Weighted clusters for the spin-1/2 Heisenberg model on the star lattice, J = (1, 0.8)

Spins 1/2 sit on the infinite star lattice (3.12²). Its 2D cell has six sites (A1 to A6), and A6(0,−1) is A6 shifted by (0,−1) cells. Each cell's nine bonds form two symmetry classes:
class 1, J₁ = 1: A1–A2, A1–A3, A2–A3, A4–A5, A4–A6, A5–A6 (making triangles)
class 2, J₂ = 0.8: A1–A6(0,−1), A2–A4, A3–A5(−1,0) (making dimers)
H = Σ J Sᵢ·Sⱼ counts each bond once, with ħ = 1. Bound the ground-state energy per site, e.

Bounds are rounded outwards (lower ones down, upper ones up), and a tiny safety margin can shift even round values. Unless stated otherwise, gaps and percentages come from the printed numbers.

Let c₁, c₂ be the means of ⟨S·S⟩ over each class. Then e = c₁ + 0.4 c₂. Adding angular momenta shows 2c₁ + c₂ ≥ −5/4 on a three-arm star (A1, A2, A3, A6(0,−1)) and 3c₁ ≥ −3/4 on a triangle (A1, A2, A3). Multiplying by 0.4 and 1/15 and summing gives e ≥ −0.5500.

Any state bounds e from above. These repeat a unit along the given cell vectors, perhaps with commuting or disjoint gates on top, so that interval arithmetic can evaluate them on the infinite lattice.
optimized unit | repeated by | e ≤
six unentangled spins | (1,0) (0,1) | −0.225 + 10⁻⁶
six spins with 9 commuting gates exp(−iθSᶻSᶻ), one a bond, in local axes | (1,0) (0,1) | −0.3553
one 12-site cluster | (1,0) (1,−2) | −0.3629
two 12-site clusters joined by six 4-site gates | (2,−4) (1,0) | −0.3890

For Anderson's cluster bound, spread one cell's total couplings, 6 for c₁ and 2.4 for c₂, over the matching terms in a cluster, to make an operator W. Averaged over its symmetry copies, ⟨W⟩ = 6e in the ground state, so e ≥ λ/6 for its lowest eigenvalue λ. The weights can be tuned, and other terms added with weights that cancel over equivalent places, since neither changes that average. These are six of 44 clusters tried with tuned weights, each the best trade-off of bound and simplicity in its size range, except V, picked as a weaker contrast:
I, A1 with its three neighbours: A1, A6(0,−1), A2, A3
II, A1 with its three neighbours and four further sites: A1, A6(0,−1), A2, A3, A4(0,−1), A5(0,−1), A4, A5(−1,0)
III, A1 with its three neighbours and six further sites: A1, A6(0,−1), A2, A3, A4, A5(−1,0), A5, A4(−1,0), A6, A6(−1,0)
IV, a class-1 triangle with its three neighbours and six further sites: A1, A2, A3, A4, A5(−1,0), A6(0,−1), A5, A6, A4(−1,0), A4(0,−1), A5(0,−1), A6(−1,0)
V, a dodecagon: A1, A2, A4, A5, A3(1,0), A1(1,0), A6(1,−1), A4(1,−1), A2(1,−1), A3(1,−1), A5(0,−1), A6(0,−1)
VI, A1 with its three neighbours and ten further sites: A1, A6(0,−1), A2, A3, A4(0,−1), A5(0,−1), A4, A5(−1,0), A5, A4(−1,0), A6, A6(−1,0), A2(0,−1), A3(1,−1)

The table has certified lower bounds on e, with the number of free weights in brackets. The gap is from a row's best bound to the best trial state's energy, relative to that energy's magnitude, 0.3890.
cluster | sites | bonds by class | equal weights | tuned weights | added pair terms | added four-site terms | gap | seconds
I | 4 | 3+1 | −0.5501 | −0.4501 (1) | none free | none free | 16% | <0.1
II | 8 | 6+3 | −0.4745 | −0.4269 (4) | −0.4216 (8) | −0.4202 (31) | 8.0% | 0.4
III | 10 | 9+3 | −0.4906 | −0.4204 (5) | −0.4199 (14) | −0.4194 (116) | 7.8% | 1
IV | 12 | 12+3 | −0.5015 | −0.4196 (2) | −0.4196 (3) | −0.4194 (11) | 7.8% | 0.9
V | 12 | 6+6 | −0.7668 | none free | none free | none free | 97% | 0.1
VI | 14 | 12+5 | −0.4690 | −0.4161 (8) | −0.4141 (32) | not run | 6.5% | 6
On VI, tuned weights close 66% of the gap from −0.4690 and added pair terms 2.5%. The 10 sites of III beat the 12 of V by 0.3474.

Number the sites of VI from 1 to 14. Each row's terms share its weight evenly.
for | terms | equal weight | mean in a ground state of that W | tuned weight
c₁ | 1–3, 1–4 | 1 | −0.167 | 2.204
c₁ | 2–5, 2–6 | 1 | −0.167 | 1.007
c₁ | 3–4 | 0.5 | −0.144 | 0.983
c₁ | 5–6 | 0.5 | −0.144 | 0.275
c₁ | 7–9, 8–10 | 1 | 0.000 | 0.633
c₁ | 7–11, 8–12 | 1 | 0.000 | 0.634
c₁ | 9–11, 10–12 | 1 | −0.750 | 0.264
c₂ | 1–2 | 0.48 | −0.603 | 0.888
c₂ | 3–7, 4–8 | 0.96 | −0.676 | 1.391
c₂ | 5–13, 6–14 | 0.96 | −0.676 | 0.121
Equal weights let c₁ be −0.750 on 9–11 but 0.000 on the equivalent 7–11. Tuning gives these two terms the weights 0.13 and 0.32, and both means become −0.203 in a mixture of the tuned W's lowest states. For total Sᶻ = 0, 1, 2, 3, 4, W's lowest levels are −2.4966, −2.4965, −2.4689, −2.3620, −2.1020, and no other sector goes below the least of them. With these rounded weights, interval Cholesky factorization proves W ≥ −2.4966, so e ≥ −0.4161.

That optimum still tells apart operators that the lattice makes equivalent. Added terms equalize the sets (a), (b) and (c) in turn, each the best of up to four tried, using eight of the 24 further free weights.
set | added terms | mean just before its turn | weight
(a) | S·S on 1–13, 1–14 | −0.111 | −0.019
(a) | S·S on 2–7, 2–8 | −0.113 | 0.05
(a) | S·S on 7–8 | −0.108 | 0.041
(a) | S·S on 13–14 | −0.203 | −0.072
(b) | S·S on 1–11, 1–12 | −0.024 | 0.063
(b) | S·S on 3–5, 4–6 | −0.048 | −0.008
(b) | S·S on 3–10, 4–9 | −0.084 | −0.055
(c) | S·S on 2–9, 2–10 | 0.038 | −0.064
(c) | S·S on 3–14, 4–13 | 0.059 | 0.014
(c) | S·S on 5–8, 6–7 | 0.056 | −0.007
(c) | S·S on 7–12, 8–11 | 0.080 | 0.057
The ten earlier weights are now 1.993, 1.173, 0.907, 0.434, 0.619, 0.619, 0.255, 0.913, 1.241, 0.246. With this rounding, W ≥ −2.4895, so e ≥ −0.4150, a gain of 0.0011. With unrounded weights, the three steps bring 52%, 30% and 18% of the gain. The table's −0.4141 comes from a separate certificate, with all 32 free weights tuned to seven decimals.

The best lower bound is the table's entry for VI with added pair terms, whose certificate isn't printed. So −0.4141 ≤ e ≤ −0.3890, which is 0.1640 to 0.1891 below the unentangled state's −0.225. Diagonalizing 18 sites with periods (1,1) (1,−2) gives an uncertified −0.4125.
uncertified mean | optimum of cluster VI | best trial state | difference × coefficient in e
c₁ | −0.2018 | −0.1891 | 0.0127
c₂ | −0.5308 | −0.4999 | 0.0124
The last column adds up to 0.0251, which is cluster VI's gap.

Retuning cluster IV, without added terms, at other values of J₂ gives these bounds, beside its uncertified means:
J₂ | e ≥ | c₁ | c₂
0.2 | −0.2833 | −0.25 | −0.36
0.4 | −0.3229 | −0.24 | −0.43
0.6 | −0.3685 | −0.22 | −0.48
1 | −0.4757 | −0.18 | −0.58
1.2 | −0.5359 | −0.16 | −0.62
1.6 | −0.6650 | −0.13 | −0.67
Used as a trial state at another J₂, the original ground state has energy e + (0.5 c₂)(J₂ − 0.8), which can't be below that row's bound. Since e ≤ −0.3890, J₂ = 1.6 gives c₂ ≥ (−0.6650 + 0.3890)/0.4 ≥ −0.690 and J₂ = 0.2 gives c₂ ≤ (−0.2833 + 0.3890)/(−0.3) ≤ −0.352.